Weighted cluster bounds for the Hubbard model on a two-dimensional net with four-rings and four sites per cell at n = 1

Spin-½ electrons move on an infinite two-dimensional lattice with sites A, B, C and D in each cell. Each cell's bonds, with the far end's cell offset in brackets, are of five types:
  α: A–B
  β: A–C, B–D
  γ: C–D
  δ: B–A(0,1)
  ζ: A–A(1,1), B–B(1,1)
Coordination numbers are 5 for A and B, and 2 for C and D.

  H = −Σ_bonds t T_ij + Σ_sites (U/2) q_i²,

with T_ij = Σ_σ (c†_iσ c_jσ + h.c.) and q_i = n_i − 1. Here t = 1 and U = 1. There is n = 1 electron per site, and e is the ground-state energy per site. How well do clusters of 2 to 7 sites, and stars, bound e from below?

Bounds are rounded outwards (lower ones down, upper ones up), and levels are rounded down unless marked “about”. Unless stated otherwise, gaps and percentages come from the printed numbers.

Single bonds. Sharing each site's terms equally among its bonds writes H as a sum of two-site operators h.
  α, 1 per cell (1 = A, 2 = B): h = −T_12 + 0.1(q_1² + q_2²). With N = 0 to 4 electrons the lowest levels are 0.2, −0.9, 0.1 − 0.1√401 ≥ −1.9025, −0.9 and 0.2.
  β, 2 per cell (1 = A, 2 = C): h = −T_12 + 0.1 q_1² + 0.25 q_2². The levels are 0.35, 0.175 − 0.025√1609 ≥ −0.8279, −1.8327, 0.175 − 0.025√1609 ≥ −0.8279 and 0.35.
  γ, 1 per cell (1 = C, 2 = D): h = −T_12 + 0.25(q_1² + q_2²). The levels are 0.5, −0.75, 0.25 − 0.25√65 ≥ −1.7656, −0.75 and 0.5.
  δ, 1 per cell (1 = B, 2 = A): the same h as α.
  ζ, 2 per cell (1 = A, 2 = A): the same h as α.
The minima add, so e ≥ [−1.9025 + 2 × (−1.8327) − 1.7656 − 1.9025 + 2 × (−1.9025)]/4 ≥ −3.2603.

Stars. Give each site its own terms and half of each of its bonds. Its neighbours then enter through a single orbital 2, with hopping ½√(Σt²).
  A and B: Σt² = 5 × 1², so h = −√1.25 T_12 + 0.5 q_1², with lowest levels 0.5, 0.25 − 0.25√21 ≥ −0.8957, −2, 0.25 − 0.25√21 ≥ −0.8957 and 0.5 for N = 0 to 4.
  C and D: Σt² = 2 × 1², so h = −√0.5 T_12 + 0.5 q_1², with lowest levels 0.5, −0.5, 0.25 − 0.25√33 ≥ −1.1862, −0.5 and 0.5 for N = 0 to 4.
So e ≥ [2 × (−2.0000) + 2 × (−1.1862)]/4 = −1.5931.

Upper bounds come from trial states. Uncorrelated sites, filled at random so as to minimize just the on-site terms, have energy 0. A Hartree–Fock state with no appreciable local spins and about equal densities on equivalent sites gives e ≤ −1.2552. Separate strips holding 25/28 of the bonds, in matrix-product states of bond dimension 50, give e ≤ −1.1328. A gap is the distance from a lower bound to −1.2552, relative to the energy 1.2552 gained over the uncorrelated sites.

Anderson's clusters. Averaging a ground state over the lattice's symmetries keeps its energy and gives equivalent terms equal means. The equivalent sites are A ~ B and C ~ D. So if a cluster operator h has the same total coefficient, for each type of term, as one cell of H, then 4e = ⟨h⟩, which is at least the lowest level λ of h over all sectors of particle number and Sᶻ. Particle–hole symmetry makes a chemical potential unnecessary. A cluster's means refer to the lowest state of h, or to a mixture if there are several. Several clusters (I, II, …) may share h, and then their λ add. In equal sharing, each of them counts once for every symmetric copy that it has per cell. The table gives the lower bound on e when each total is shared equally, and when the shares are optimized. Sites are named by position, so B10 is site B of cell (1,0).
row | sites | shape | bonds | largest sector | equal weights | optimized | gap | seconds
(a) | A00 C00 D00; A00 B00 A11; B00 D00 A01 | path; path; path | 1β 1γ; 1α 1ζ; 1β 1δ | 9 | −2.3382 | −2.2962 | 83% | <0.1
(b) | A00 B00 C00 D00; B00 A01 B11 A12 | 4-ring; 4-ring | 1α 2β 1γ; 2δ 2ζ | 36 | −1.8080 | −1.7988 | 43% | <0.1
(c) | A00 B00 C00 D00; A00 B10 A11 C11 | 4-ring; star | 1α 2β 1γ; 1β 1δ 1ζ | 36 | −2.1375 | −1.9031 | 52% | 0.1
(d) | A00 B00 C00 D00 A11; A00 B00 C00 D00 A01 | 4-ring, one dangling site; 4-ring, one dangling site | 1α 2β 1γ 1ζ; 1α 2β 1γ 1δ | 100 | −2.1069 | −2.0139 | 60% | 0.3
(e) | A00 B00 C00 D00 A01 B11 | 4-ring, two dangling sites | 1α 2β 1γ 1δ 1ζ | 400 | −1.7645 | −1.6723 | 33% | 0.2
(f) | A00 B00 C00 D00 A01 A11 B11 | two 4-rings, one dangling site | 2α 2β 1γ 1δ 2ζ | 1225 | −1.7768 | −1.6674 | 33% | 0.9
(g) | A00 B10 A11 B11 C11 D11 A22 | 4-ring, three dangling sites | 1α 2β 1γ 1δ 2ζ | 1225 | −1.5418 | −1.4543 | 16% | 0.7
With equal weights (d) and (f) each lose to some smaller cluster. At equal size, optimized (g) beats (f) despite having fewer bonds.

Number the sites as listed, from 1. Row (a) has bonds β 12, γ 23 in I, α 12, ζ 13 in II and β 12, δ 13 in III. Its optimized weights round to
  h on I = −T_12 − T_23 − 0.08 q_1² + 0.84 q_2² + 0.08 q_3².
  h on II = −T_12 − 2 T_13 + 0.54 q_1² − 0.01 q_2² + 0.2 q_3².
  h on III = −T_12 − T_13 + 0.43 q_1² − 0.08 q_3² + 0.08 q_2².
With 0, 1, 2, … electrons the lowest levels are about 0.84, −1.06, −2.441, −2.441, −2.441, −1.06, 0.84 on I; 0.73, −1.86, −4.120, −4.121, −4.120, −1.86, 0.73 on II; 0.43, −1.22, −2.623, −2.623, −2.623, −1.22, 0.43 on III. The proved minima give e ≥ [−2.4415 − 4.1215 − 2.6234]/4 = −2.2966. A separate certificate, not shown, has less rounded coefficients, and its own minima over all particle numbers give −2.2962.

Row (b) has bonds α 12, β 13 24, γ 34 in I and δ 12 34, ζ 13 24 in II. Its optimized weights round to
  h on I = −T_12 − 2(T_13 + T_24)/2 − T_34 − 0.27(q_1² + q_2²)/2 + (q_3² + q_4²)/2.
  h on II = −(T_12 + T_34)/2 − 2(T_13 + T_24)/2 + 1.27(q_1² + q_2² + q_3² + q_4²)/4.
The levels are about 0.73, −1.50, −3.58, −3.68, −3.776, −3.68, −3.58, −1.50, 0.73 on I; 1.27, −0.55, −2.23, −2.89, −3.419, −2.89, −2.23, −0.55, 1.27 on II. The proved minima give e ≥ [−3.7758 − 3.4192]/4 ≥ −1.7988.

Row (e) has bonds α 12, β 13 24, γ 34, δ 25, ζ 26. Its optimized weights round to
  h = −T_12 − 0.52 T_13 − 1.48 T_24 − T_34 − T_25 − 2 T_26 − 0.04 q_1² + 0.99 q_2² + 0.05 q_6² + 0.49 q_3² + 0.51 q_4².
The levels are about 2.00, −1.56, −4.63, −5.79, −6.689, −6.691, −6.690, −6.691, −6.689, −5.79, −4.63, −1.56, 2.00. The proved minimum gives e ≥ −6.6914/4 ≥ −1.6729. A separate certificate with less rounded coefficients gives −1.6723.

Row (g) has bonds α 34, β 35 46, γ 56, δ 23, ζ 13 37. In its certificate, h is the sum over rows of the coefficient times the average of the operators.
operators | equal share | mean at equal shares (uncertified) | optimized coefficient, rounded
T_ij on β bonds, total −2:
  T_35 | 1/2 | 0.57 | −1.42
  T_46 | 1/2 | 1.34 | −0.58
q_i² on A and B, total 1:
  q_1², q_7² | 2/5 | 0.25 | 0
  q_2² | 1/5 | 0.25 | 0
  q_3² | 1/5 | 0.48 | 1.05
  q_4² | 1/5 | 0.35 | −0.05
q_i² on C and D, total 1:
  q_5² | 1/2 | 0.30 | 0.48
  q_6² | 1/2 | 0.43 | 0.52
The terms that leave no choice add −T_34 − T_56 − T_23 − 2(T_13 + T_37)/2.
The levels are about 2.00, −1.23, −3.98, −5.02, −5.817, −5.817, −5.817, −5.817, −5.817, −5.817, −5.817, −5.02, −3.98, −1.23, 2.00. The proved minimum gives e ≥ −5.8171/4 ≥ −1.4543. Equal weights let ⟨T_46⟩ exceed ⟨T_35⟩ by 0.77, and the optimum brings both to about 0.79.

Reweighting (g) gains 0.0875, or 31% of its gap at equal weights. By the unrounded bounds of separate runs, reweighting only q_i² gives 54% of that gain and only T_ij gives 47%.

The gap 0.1991 of (g) splits among the terms of H by the difference of their uncertified means:
term | coefficient per site | mean in the bound | in the best trial state | part of the gap
T_ij on α bonds | −0.25 | 0.647 | 0.498 | 0.037
T_ij on β bonds | −0.5 | 0.795 | 0.813 | −0.009
T_ij on γ bonds | −0.25 | 1.490 | 1.500 | −0.003
T_ij on δ bonds | −0.25 | 0.982 | 0.625 | 0.089
T_ij on ζ bonds | −0.5 | 0.982 | 0.885 | 0.049
q_i² on A and B | 0.25 | 0.443 | 0.500 | 0.014
q_i² on C and D | 0.25 | 0.413 | 0.500 | 0.022

Result: −1.4543 ≤ e ≤ −1.2552, a gap of 16%. The lower bound comes from row (g), as worked above.